Four bosons in a double well, in one dimension

Four bosons (ħ = m = 1) move in the continuum on the whole line, in the potential v(x) = −6 exp(−(x + 1.25)²/0.5625) − 6.5 exp(−(x − 1.25)²/0.5625). They have the softened dipolar repulsion w(r) = 1/(r² + 0.5625)^(3/2). E is the lowest level, and E′ the second level.

Bounds, including those on v, orbital energies and Onsager's cost, are rounded outwards (lower ones down, upper ones up). Gaps and the percentage recovered come from the printed numbers.

Cutting the line at ±8 with Neumann conditions can only lower E, and v ≥ −0.001 outside. With one, two, three or four particles out there, their repulsion dropped and the rest bounded as below, the energy is at least −11.238 − 0.001 = −11.239, −8.396 − 2 × 0.001 = −8.398, −4.439 − 3 × 0.001 = −4.442 or −4 × 0.001 = −0.004. So a lower bound for |x| < 8 holds on the whole line, up to −11.239.

Inside the cuts, orbitals 1 to 7 have energies of at least −4.439, −4.030, −1.294, −0.729, 0.027, 0.038, 0.232. Dropping w gives E ≥ −4 × 4.439 = −17.756.

Onsager: w is positive definite, so the four particles with countercharges 1.3 and 1.5 at −1.25 and 1.25 have energy ≥ 0, self-terms included. In place of their repulsion, v gains 1.3w(|x + 1.25|) + 1.5w(|x − 1.25|), at a cost of ½(4 + 1.3² + 1.5²)w(0) + 1.95w(2.5) ≤ 9.521. The new levels inside the cuts give E ≥ −4 × 1.723 − 9.521 = −16.413, recovering 32% of w's effect (about 4.19).

A preliminary trial state gives E ≤ −13.54. Bazley's inequality w ≥ P[P(w + c)⁻¹P]⁻¹P − c holds for any projection P and shift c > 0. If P keeps the orbital products with energy under the cutoff −13.54 + 6c, all others stay at or above −13.54, and a finite matrix gives the bound. Projected singly, the pairs in the orbitals (1,1,1,1), even or odd under exchange, would trade means for harmonic means:
pair | number | ⟨w⟩ | 1/⟨1/(w + 0.15)⟩ − 0.15
(1,1) even | 6 | 1.586 | 1.168
First order is about −17.756 + 6 × 1.586 ≈ −8.240. The cutoff −12.64 keeps 21 states and gives −14.176. The best trial state's main configurations in the first eight orbitals have these uncertified weights.
orbitals | energy | in that matrix's lowest state | in the best trial state (hard-wall orbitals)
(1,1,2,2) | −2 × 4.439 − 2 × 4.030 = −16.938 | 0.9024 | 0.8799
(1,1,1,2) | −3 × 4.439 − 4.030 = −17.347 | 0.0760 | 0.0827
(1,2,2,2) | −4.439 − 3 × 4.030 = −16.529 | 0.0175 | 0.0132
(1,1,2,7) | −2 × 4.439 − 4.030 + 0.232 = −12.676 | 0.0002 | 0.0025
(1,1,4,4) | −2 × 4.439 − 2 × 0.729 = −10.336 | left out | 0.0013
(1,1,3,4) | −2 × 4.439 − 1.294 − 0.729 = −10.901 | left out | 0.0013
all others | – | 0.0039 | 0.0191

Rayleigh–Ritz with walls at ±8 gives upper bounds, and gaps are relative to w's effect, 4.19.
c | cutoff | Neumann states | lower | upper | gap | time
0.15 | −12.64 | 21 | −14.18 | −13.46 | 17% | 40 ms
0.5 | −10.54 | 51 | −13.85 | −13.52 | 7.9% | 50 ms
1 | −7.54 | 177 | −13.67 | −13.55 | 2.9% | 90 ms
1.5 | −4.54 | 463 | −13.617 | −13.567 | 1.2% | 0.19 s
2 | −1.54 | 1165 | −13.595 | −13.571 | 0.57% | 0.79 s
So −13.595 ≤ E ≤ −13.571. Removing particles in turn leaves three particles in [−11.238, −11.218], costing 2.333 to 2.377, then two particles in [−8.39510, −8.39509], costing 2.82290 to 2.84291, then one particle in [−4.43830, −4.43829], costing 3.95679 to 3.95681.

The same method encloses the other states.
state | bound without w (inside the cuts) | main orbitals and weight | lower | upper | minus E
second level | −17.347 | (1,1,1,2), 83% | −12.602 | −12.576 | [0.969, 1.019]
third level | −16.938 | (1,2,2,2), 89% | −11.920 | −11.873 | [1.651, 1.722]

Other repulsions give:
w | E | E′ − E
0.1/(r² + 0.5625)^(3/2) | [−16.8971, −16.8957] | [0.1396, 0.1429]
0.25/(r² + 0.5625)^(3/2) | [−16.1767, −16.1720] | [0.1640, 0.1733]
0.5/(r² + 0.5625)^(3/2) | [−15.267, −15.242] | [0.354, 0.409]
1.5/(r² + 0.5625)^(3/2) | [−12.10, −11.96] | [1.34, 1.60]